Klein–Gordon levels of a spinless particle in a half-screened charge, from both sides

In the continuum in two dimensions (ħ = c = 1, unit mass), (E − V)²ψ = (1 − ∇²)ψ with V = −0.1(1 + e^(−r))/r. The less singular solution is taken at r = 0. Bound the lowest positive E for |m| = 1, |m| = 2 and |m| = 3. Errors are relative to the binding energy 1 − E.

Bounds are rounded outwards (lower ones down, upper ones up). Errors come from the printed numbers.

In each sector, and for any φ(r), completing a square gives 1 − ∇² ≥ M = 1 + φ′ + (2|m| + 1)φ/r − φ². A solution needs (E − V)² ≥ M somewhere, and V ≤ 0, so E ≥ inf L with L = V + √M. From above, a trial energy E < 1 is at or above the level once ⟨(E − V)²⟩ ≥ 1 + ⟨p²⟩ in some state, so any reduced radial function u gives E ≤ ⟨V⟩ + √(1 + ⟨p²⟩ − ⟨V²⟩ + ⟨V⟩²). From a simple start, and with coefficients from convex optimization, each step adds the term that does best and can be rounded and proved in interval arithmetic, with near ties going to the shorter formula. A few of the others, picked by rank, are compared with it, using unrounded and uncertified optima. The tables give L at a few radii, the lower bound's error, and the time to round and prove it. Errors are measured from the middle of a validated node count's interval.

Take |m| = 1. As V ≥ −0.2/r, N = ½ + √(1 − 0.04) ≈ 1.479796 gives E ≥ N/√(N² + 0.04) ≥ 0.99098 (303%).
1. With φ = 0.051/r + 0.0664, M = 0.099399/r² + 0.1924272/r + 0.99559104 and L ≥ 0.997722, tightest at r ≈ 25.
2. Adding r/(25 + r²) removes 89% of the error. That gain would be 92% as large with 1/(1 + r) and 55% with r e^(−0.1r). With φ = 0.054/r + 0.0669 − 0.0427r/(25 + r²), M = 0.105084/r² + 0.1934748/r + 0.99552439 − 0.1661884/(25 + r²) + 0.00571326r/(25 + r²) + 0.08357671r²/(25 + r²)² and L ≥ 0.9977578, tightest at r ≈ 14.
3. Adding r e^(−r) removes 68% of the error. That gain would be 93% as large with e^(−r) and 16% with r/(400 + r²). With φ = 0.0425/r + 0.06686 − 0.0325r/(25 + r²) + 0.019r e^(−r), φ′ + 3φ/r = 0.085/r² + 0.20058/r − 0.065(50 + r²)/(25 + r²)² + 0.019(4 − r)e^(−r) and L ≥ 0.9977607, tightest at r ≈ 36.
4. Adding e^(−r) removes 77% of the error. That gain would be 81% as large with r/√(1 + r²) and under 1% with r/(10 + r). With φ = 0.039/r + 0.066852 − 0.029638r/(25 + r²) + 0.0103r e^(−r) + 0.02184e^(−r), φ′ + 3φ/r = 0.078/r² + 0.200556/r − 0.059276(50 + r²)/(25 + r²)² + 0.0103(4 − r)e^(−r) + 0.02184(3/r − 1)e^(−r) and L ≥ 0.99776173, tightest at r ≈ 4.5, 14 and 42.
A node count gives 0.9977620403 < E < 0.9977620404.
step | L(6) | L(15) | L(27) | L(45) | L(70) | error | time
1 | 0.998390 | 0.997754 | 0.997722 | 0.997736 | 0.997751 | 1.8% | 60 ms
2 | 0.9978537 | 0.9977579 | 0.9977580 | 0.9977579 | 0.9977582 | 0.19% | 0.1 s
3 | 0.9977621 | 0.9977608 | 0.9977608 | 0.9977608 | 0.9977610 | 0.060% | 0.2 s
4 | 0.99776428 | 0.99776176 | 0.99776183 | 0.99776174 | 0.99776187 | 0.014% | 0.4 s
u = r^(3/2) e^(−0.067r) has ⟨p²⟩ = 0.004489, ⟨V⟩ ≈ −0.0044740365 and ⟨V²⟩ ≈ 0.0000308804, so the root is about 1.0022365672 and E ≤ 0.99776254 (0.022%). u = r^1.48 e^(−0.0665r) has ⟨p²⟩ ≈ 0.0045429899, ⟨V⟩ ≈ −0.0045011617 and ⟨V²⟩ ≈ 0.0000315378, so the root is about 1.0022632950 and E ≤ 0.997762134 (0.0042%). The Schrödinger level, near 0.99777023 with its rest mass, is too high by about 0.37%.

Take |m| = 2. As V ≥ −0.2/r, N = ½ + √(4 − 0.04) ≈ 2.48997 gives E ≥ N/√(N² + 0.04) ≥ 0.99678 (302%).
1. With φ = 0.024/r + 0.0398, M = 0.095424/r² + 0.1970896/r + 0.99841596 and L ≥ 0.9991965, tightest at r ≈ 62.
2. Adding r/(4 + r²) removes 99% of the error. That gain would be 93% as large with r/(2 + r). With φ = 0.046/r + 0.0400085 − 0.04346r/(4 + r²), M = 0.181884/r² + 0.196361718/r + 0.99839931992775 − 0.25676168/(4 + r²) + 0.00347753882r/(4 + r²) + 0.0850312284r²/(4 + r²)² and L ≥ 0.999199336, tightest at r ≈ 50.
A node count gives 0.99919935542 < E < 0.99919935543.
step | L(20) | L(44) | L(71) | L(110) | L(200) | error | time
1 | 0.9992455 | 0.9991985 | 0.9991968 | 0.9991987 | 0.9992019 | 0.36% | 50 ms
2 | 0.999199737 | 0.999199337 | 0.999199338 | 0.999199339 | 0.999199339 | 0.0024% | 0.2 s
u = r^(5/2) e^(−0.04r) has ⟨p²⟩ = 1/625 = 0.0016, ⟨V⟩ ≈ −0.00160000357 and ⟨V²⟩ ≈ 0.00000320020, so the root is about 1.00079936042 and E ≤ 0.9991993569 (0.00018%).

Take |m| = 3. As V ≥ −0.2/r, N = ½ + √(9 − 0.04) ≈ 3.49333 gives E ≥ N/√(N² + 0.04) ≥ 0.99836 (302%).
1. With φ = 0.016/r + 0.0285, M = 0.095744/r² + 0.198588/r + 0.99918775 and L ≥ 0.99959121, tightest at r ≈ 130.
2. Adding r/(25 + r²) removes 99% of the error. That gain would be 94% as large with 1/(5 + r). With φ = 0.0163/r + 0.0285734 − 0.0146254r/(25 + r²), M = 0.09753431/r² + 0.19908230716/r + 0.99918356081244 − 0.11652641196/(25 + r²) + 0.00083579480872r/(25 + r²) + 0.02903689767484r²/(25 + r²)² and L ≥ 0.9995916949, tightest at r ≈ 110.
A node count gives 0.99959169782 < E < 0.99959169783.
step | L(50) | L(90) | L(130) | L(190) | L(300) | error | time
1 | 0.99959763 | 0.99959169 | 0.99959121 | 0.99959148 | 0.99959205 | 0.12% | 70 ms
2 | 0.9995917371 | 0.9995916953 | 0.9995916953 | 0.9995916961 | 0.9995916966 | 0.00072% | 0.2 s
u = r^(7/2) e^(−0.029r) has ⟨p²⟩ = 0.000841, ⟨V⟩ ≈ −0.00082857143 and ⟨V²⟩ ≈ 0.00000080095, so the root is about 1.00042035444 and E ≤ 0.999591784 (0.021%). u = r^3.51 e^(−0.0287r) has ⟨p²⟩ ≈ 0.00081900441, ⟨V⟩ ≈ −0.00081766382 and ⟨V²⟩ ≈ 0.00000077963, so the root is about 1.00040936289 and E ≤ 0.9995916991 (0.00031%).

Without the node counts, the best bounds above put the steps from one of these levels to the next between 0.00143720 and 0.00143763, and between 0.000392338 and 0.000392364.